13 spin-polarized electrons on Haldane's sphere at 2l = 23 with softened Coulomb repulsion in the n = 1 level

N = 13 spin-polarized electrons share the 24 orbitals of one Landau level on a sphere, a finite shell with l = 23/2. That is one flux quantum below the value 2l = 2 N − 2 of the composite-fermion liquid ν = 1/2 state. With n_m the number of pairs of angular momentum 2l − m (m odd), and Haldane's pseudopotentials V_m as coefficients,
H = 0.3934 n₁ + 0.3176 n₃ + 0.2605 n₅ + 0.2272 n₇ + 0.206 n₉ + 0.1917 n₁₁ + 0.1815 n₁₃ + 0.1742 n₁₅ + 0.1691 n₁₇ + 0.1656 n₁₉ + 0.1634 n₂₁ + 0.1625 n₂₃.
These are the rounded values for 1/√(r² + 1) (in units of e²/εℓ) in the n = 1 Landau level, with r the chord in magnetic lengths ℓ and radius √(21/2). There is no neutralizing background. Bound the ground-state energy E.

Bounds are rounded outwards (lower ones down, upper ones up), and the certificate's constant down. Gaps come from the printed numbers.

The 12 numbers n_m ≥ 0 sum to 78. Spread evenly over the pair states they give 19.802, the mean energy of all 2,496,144 states. The occupations 001111111000000011111100 of the L_z orbitals give E ≤ 19.311. An unrestricted determinant (0.3 s) gives E ≤ 19.281. The best vector in 56,556 occupation states (14 s) gives E ≤ 19.184. Gaps to the best upper bound are given as shares of the 0.618 gained below that mean.

Minimizing ⟨H⟩ over mean n_m, under conditions that every state obeys, bounds E from below. The rank-k density multipole has the square G_k = 13 + 2 Σ R_k(m) n_m ≥ 0, where the 6j symbol in R_k(m) = 24(−1)^m{23/2 23/2 23−m; 23/2 23/2 k} makes it a polynomial in x = (23 − m)(24 − m)/287.5 − 1: R₁ = x, R₂ = (1725 x² + 6 x − 575)/1144. The eleven holes form h_m = n_m − (1/12) w_m ≥ 0 pairs in a channel of w_m states, so n₁ ≥ 15/4, n₃ ≥ 41/12, n₅ ≥ 37/12 and so on.
With G₁ alone, the minimum 17.496 has n₇ ≈ 67.36 and n₉ ≈ 10.64, where R₁ ≈ −0.054, −0.270 and G₁ = 0. Dually, with rounded multipliers, every V_m ≥ 0.2324 + 0.0983 R₁, and Σ R_k n_m ≥ −6.5, so E ≥ 78·0.2324 − 6.5·0.0983 ≥ 17.488.
With G₁ and G₂ alone, the minimum 18.707 has n₁ ≈ 1.65, n₅ ≈ 57.66 and n₂₃ ≈ 18.69, where R₂ ≈ 0.372, −0.447, 1.000 and G₁ = G₂ = 0. Dually, again with rounded multipliers, every V_m ≥ 0.2571 + 0.1514 R₁ + 0.0567 R₂, so E ≥ 78·0.2571 − 6.5·0.2081 ≥ 18.701.
With G₁, …, G₃ alone, the minimum 19.061 has n₁ ≈ 9.22, n₅ ≈ 39.26, n₁₃ ≈ 8.90 and n₁₅ ≈ 20.62, where R₃ ≈ −0.026, −0.279, 0.345, 0.079 and G₁ = G₂ = G₃ = 0.
With G₁, …, G₆ alone, the minimum 19.064 has n₁ ≈ 9.35, n₅ ≈ 38.75, n₁₃ ≈ 13.61, n₁₅ ≈ 14.98 and n₂₃ ≈ 1.32, where R₆ ≈ −0.451, −0.046, 0.158, −0.266, 1.000 and G₁ = G₂ = G₃ = G₆ = 0.
Each row gives the bound, and the multipole that its minimum violates most, both from unrounded n_m.
conditions | E ≥ | gap | worst multipole | time
G_k, k ≤ 1 | 17.496 | 273% | G₂ = −63 | <1 ms
G_k, k ≤ 2 | 18.707 | 77% | G₇ = −61 | <1 ms
G_k, k ≤ 3 | 19.061 | 20% | G₇ = −24 | <1 ms
G_k, k ≤ 4 | 19.061 | 20% | G₇ = −24 | <1 ms
G_k, k ≤ 5 | 19.061 | 20% | G₇ = −24 | <1 ms
G_k, k ≤ 6 | 19.064 | 19% | G₇ = −30 | 1 ms
G_k, k ≤ 8 | 19.081 | 17% | G₁₃ = −22 | 2 ms
G_k, k ≤ 10 | 19.081 | 17% | G₁₃ = −22 | 2 ms
G_k, k ≤ 12 | 19.081 | 17% | G₁₃ = −22 | 4 ms
G_k, k ≤ 16 | 19.084 | 16% | G₁₈ = −3.2 | 5 ms
G_k, k ≤ 20 | 19.085 | 16% | all ≥ 0 | 6 ms
all G_k, holes | 19.093 | 15% | all ≥ 0 | 8 ms
Onsager's choice, subtracting the potential's own multipole expansion, gives 19.027 (gap 25%).

A rounded certificate for the full linear program subtracts
0.07278 G₁ + 0.02876 G₂ + 0.00648 G₃ + 0.00076 G₆ + 0.0007 G₇ + 0.00018 G₈ + 0.00009 G₁₂ + 0.00015 G₁₃ + 0.00008 G₁₄ + 0.00294 h₃ + 0.00014 h₁₃
from H, leaving the constant −1.41945 and pair energies ≥ 0.26298. So E ≥ 78·0.26298 − 1.41945 ≥ 19.092. The best trial state's excess of 0.092 over that sits, by unrounded values, in G₃ (27%), h₃ (27%), G₂ (22%), G₆ (7%), G₇ (7%) and G₁ (5%), with the other 5% in smaller terms. The unrounded certificate, which isn't printed, proves the stronger 19.093.

For cubic O, O†O + OO† has no three-body part, so it constrains the n_m too. Its positivity for O = a†a†a† (T1: 30 blocks up to 4×4, 60 ms) gives 19.120 (gap 10%). Adding O = a†a†a (T2: 34 blocks up to 12×12, 0.2 s) gives 19.153 (gap 5.0%). In all, 19.153 ≤ E ≤ 19.184, with the lower bound from the run with T2, whose own certificate isn't printed.

The mean n_m for m ≤ 19 at each optimum, and the structure factor from all the unrounded n_m (uncertified):
m | x | spread evenly | linear program | + T1, T2 | best trial
1 | 0.76 | 12.72 | 10.01 | 9.38 | 8.65
3 | 0.46 | 11.59 | 3.42 | 8.52 | 11.65
5 | 0.19 | 10.46 | 24.45 | 15.73 | 12.48
7 | −0.05 | 9.33 | 6.82 | 11.14 | 11.10
9 | −0.27 | 8.20 | 10.24 | 8.42 | 8.62
11 | −0.46 | 7.07 | 5.07 | 6.32 | 6.74
13 | −0.62 | 5.93 | 1.75 | 4.77 | 5.39
15 | −0.75 | 4.80 | 6.44 | 4.18 | 4.51
17 | −0.85 | 3.67 | 3.23 | 3.89 | 3.80
19 | −0.93 | 2.54 | 4.95 | 3.22 | 2.93
G_k/13 for k = 1, …, 12, linear program: 0, 0, 0, 1.73, 1.09, 0, 0, 0, 1.12, 1.78, 1.23, 0.
+ T1, T2: 0.00, 0.04, 0.22, 1.33, 0.74, 0.43, 0.36, 0.53, 0.81, 0.85, 0.69, 0.49.
Best trial: 0.005, 0.05, 0.29, 1.00, 0.74, 0.68, 0.66, 0.64, 0.61, 0.55, 0.51, 0.47.

Adding ⟨H⟩ ≤ 19.184 and extremizing each quantity proves that every ground state has 6.40 ≤ ⟨n₁⟩ ≤ 10.95, 6.46 ≤ ⟨n₃⟩ ≤ 16.93, 4.62 ≤ ⟨G₄⟩ ≤ 22.19 and G₁ ≤ 0.422. As L(L + 1) = 143.75 G₁, its angular momentum is L ≤ 13/2, out of a possible 143/2.